Four estimates tested against bounds for two bosons and an impurity on a star with four arms

The bonds ⟨ij⟩ are 1–2, 1–3, 1–4, 1–5. Two bosons hop with amplitude −t and an impurity with −t′. Two bosons on one site have energy U, and each boson on the impurity's site adds V. On which side of the lowest eigenvalue E₀ do the usual estimates from three moments of a state φ fall?
  (a) t = 2; t′ = 3; U = 6; V = −4; φ is built from a configuration of lowest energy
  (b) t = 1; t′ = 2; U = 3; V = 1; φ is built from a configuration of lowest energy

Bounds are rounded outwards (lower ones down, upper ones up), while estimates and Ritz values are rounded to the nearest. Percentages come from the rounded numbers as printed.

(a) Let ψ depend on the particles' sites, in the order named. No off-diagonal element is positive, so by Perron–Frobenius some ground state is nonnegative and has every symmetry. Up to the site permutations (2 3 4 5) and (2 3), and exchanging the bosons, the amplitudes (with their weights) are ψ₁ on [1,1,1] (1), ψ₂ on [1,1,2] (4), ψ₃ on [1,2,1] (8), ψ₄ on [1,2,2] (8), ψ₅ on [1,2,3] (24), ψ₆ on [2,2,1] (4), ψ₇ on [2,2,2] (4), ψ₈ on [2,2,3] (12), ψ₉ on [2,3,1] (12), ψ₁₀ on [2,3,2] (24), ψ₁₁ on [2,3,4] (24). The weight w counts the configurations that share an amplitude. H is symmetric for the squared norm Σ wψ², and ⟨H⟩ = Σ wψ(Hψ)/Σ wψ². On the amplitudes, H acts as
  (Hψ)₁ = −2ψ₁ − 12ψ₂ − 16ψ₃
  (Hψ)₂ = −3ψ₁ + 6ψ₂ − 4ψ₄ − 12ψ₅
  (Hψ)₃ = −2ψ₁ − 4ψ₃ − 3ψ₄ − 9ψ₅ − 2ψ₆ − 6ψ₉
  (Hψ)₄ = −2ψ₂ − 3ψ₃ − 4ψ₄ − 2ψ₇ − 6ψ₁₀
  (Hψ)₅ = −2ψ₂ − 3ψ₃ − 2ψ₈ − 2ψ₁₀ − 4ψ₁₁
  (Hψ)₆ = −4ψ₃ + 6ψ₆ − 3ψ₇ − 9ψ₈
  (Hψ)₇ = −4ψ₄ − 3ψ₆ − 2ψ₇
  (Hψ)₈ = −4ψ₅ − 3ψ₆ + 6ψ₈
  (Hψ)₉ = −4ψ₃ − 6ψ₁₀ − 6ψ₁₁
  (Hψ)₁₀ = −2ψ₄ − 2ψ₅ − 3ψ₉ − 4ψ₁₀
  (Hψ)₁₁ = −4ψ₅ − 3ψ₉

φ = (0, 0, 1, 0, 0, 0, 0, 0, 0, 0, 0) has Hφ = (−16, 0, −4, −3, −3, −4, 0, 0, −4, 0, 0) and H²φ = (96, 96, 116, 24, 12, −8, 24, 24, 16, 24, 24). Its means of H, H² and H³ are −32/8, 928/8, −7328/8, so its energy is η = −4, with variance σ² = 100 and third central moment κ = 348. In the span of φ and Hφ, the Ritz values are η + y ± √(y² + σ²) with y = κ/(2σ²), here −113/50 ± √(7569/2500 + 100) ≈ −12.410, 7.890, and φ's squared overlap with the lower state is p = [1 + y/√(y² + σ²)]/2 ≈ 0.586.

For any positive ψ, the lowest level is a weighted average of the entry-by-entry ratios Hψ/ψ, as the overlap of ψ with that nonnegative ground state shows. So the least ratio is a lower bound (Barta), while ⟨H⟩ is an upper bound. ψ = (45, 15, 27, 15, 10, 8, 7, 3, 12, 8, 5) gives Hψ = (−702, −225, −421, −233, −153, −108, −98, −46, −186, −118, −76), with ratios of about −15.6, −15, −15.59, −15.53, −15.3, −13.5, −14, −15.33, −15.5, −14.75, −15.2. The least gives E₀ ≥ −78/5 = −15.6, and ⟨H⟩ = (−31590 − 13500 − 90936 − 27960 − 36720 − 3456 − 2744 − 1656 − 26784 − 22656 − 9120)/(2025 + 900 + 5832 + 1800 + 2400 + 256 + 196 + 108 + 1728 + 1536 + 600) ≤ −15.3686.

Hence −15.6 ≤ E₀ ≤ −15.3686, a gap of 2.0% of the trial energy's depth below the best unsymmetrized configuration (at −4). Numerically (uncertified) E₀ ≈ −15.3790, so the lower bound has 96% of the slack.

Set against that enclosure, the estimates from φ (with the Ritz values and p unrounded) are
  Weinstein, η − σ: −14.000, above E₀
  Temple, η − σ²/(β − η) with the upper Ritz value for β: −12.410, above E₀
  Davidson, which multiplies the lower Ritz value's gain on η by 2 − p: −15.895, below E₀
  connected moments, η − σ⁴/κ: −32.736, below E₀
Temple's formula has returned the lower Ritz value, an upper bound: it needs a β that is at most the second level. Weinstein's interval η ± σ always holds some level, but here not the lowest.

(b) Now
  (Hψ)₁ = 5ψ₁ − 8ψ₂ − 8ψ₃
  (Hψ)₂ = −2ψ₁ + 3ψ₂ − 2ψ₄ − 6ψ₅
  (Hψ)₃ = −ψ₁ + ψ₃ − 2ψ₄ − 6ψ₅ − ψ₆ − 3ψ₉
  (Hψ)₄ = −ψ₂ − 2ψ₃ + ψ₄ − ψ₇ − 3ψ₁₀
  (Hψ)₅ = −ψ₂ − 2ψ₃ − ψ₈ − ψ₁₀ − 2ψ₁₁
  (Hψ)₆ = −2ψ₃ + 3ψ₆ − 2ψ₇ − 6ψ₈
  (Hψ)₇ = −2ψ₄ − 2ψ₆ + 5ψ₇
  (Hψ)₈ = −2ψ₅ − 2ψ₆ + 3ψ₈
  (Hψ)₉ = −2ψ₃ − 4ψ₁₀ − 4ψ₁₁
  (Hψ)₁₀ = −ψ₄ − ψ₅ − 2ψ₉ + ψ₁₀
  (Hψ)₁₁ = −2ψ₅ − 2ψ₉

φ = (0, 0, 0, 0, 1, 0, 0, 0, 0, 0, 0) has Hφ = (0, −6, −6, 0, 0, 0, 0, −2, 0, −1, −2) and H²φ = (96, −18, −6, 21, 25, 24, 0, −6, 24, −1, 0). Its means of H, H² and H³ are 0/24, 600/24, 888/24, so η = 0, with σ² = 25 and κ = 37. The Ritz values are 37/50 ± √(1369/2500 + 25) ≈ −4.314, 5.794, and p ≈ 0.573.

ψ = (47, 28, 42, 20, 24, 15, 6, 8, 29, 13, 16) gives Hψ = (−325, −194, −291, −137, −165, −99, −40, −54, −200, −89, −106), with ratios of about −6.91, −6.93, −6.93, −6.85, −6.875, −6.6, −6.67, −6.75, −6.90, −6.85, −6.625. The least gives E₀ ≥ −97/14 ≥ −6.9286, and ⟨H⟩ = (−15275 − 21728 − 97776 − 21920 − 95040 − 5940 − 960 − 5184 − 69600 − 27768 − 40704)/(2209 + 3136 + 14112 + 3200 + 13824 + 900 + 144 + 768 + 10092 + 4056 + 6144) ≤ −6.8600.

Hence −6.9286 ≤ E₀ ≤ −6.8600, a gap of 1.0% of the trial energy's depth below the best unsymmetrized configuration (at 0). Numerically E₀ ≈ −6.8613, so the lower bound has 98% of the slack.

Set against that enclosure, the estimates from φ (with the Ritz values and p unrounded) are
  Weinstein: −5.000, above E₀
  Temple: −4.314, above E₀
  Davidson: −6.156, above E₀
  connected moments: −16.892, below E₀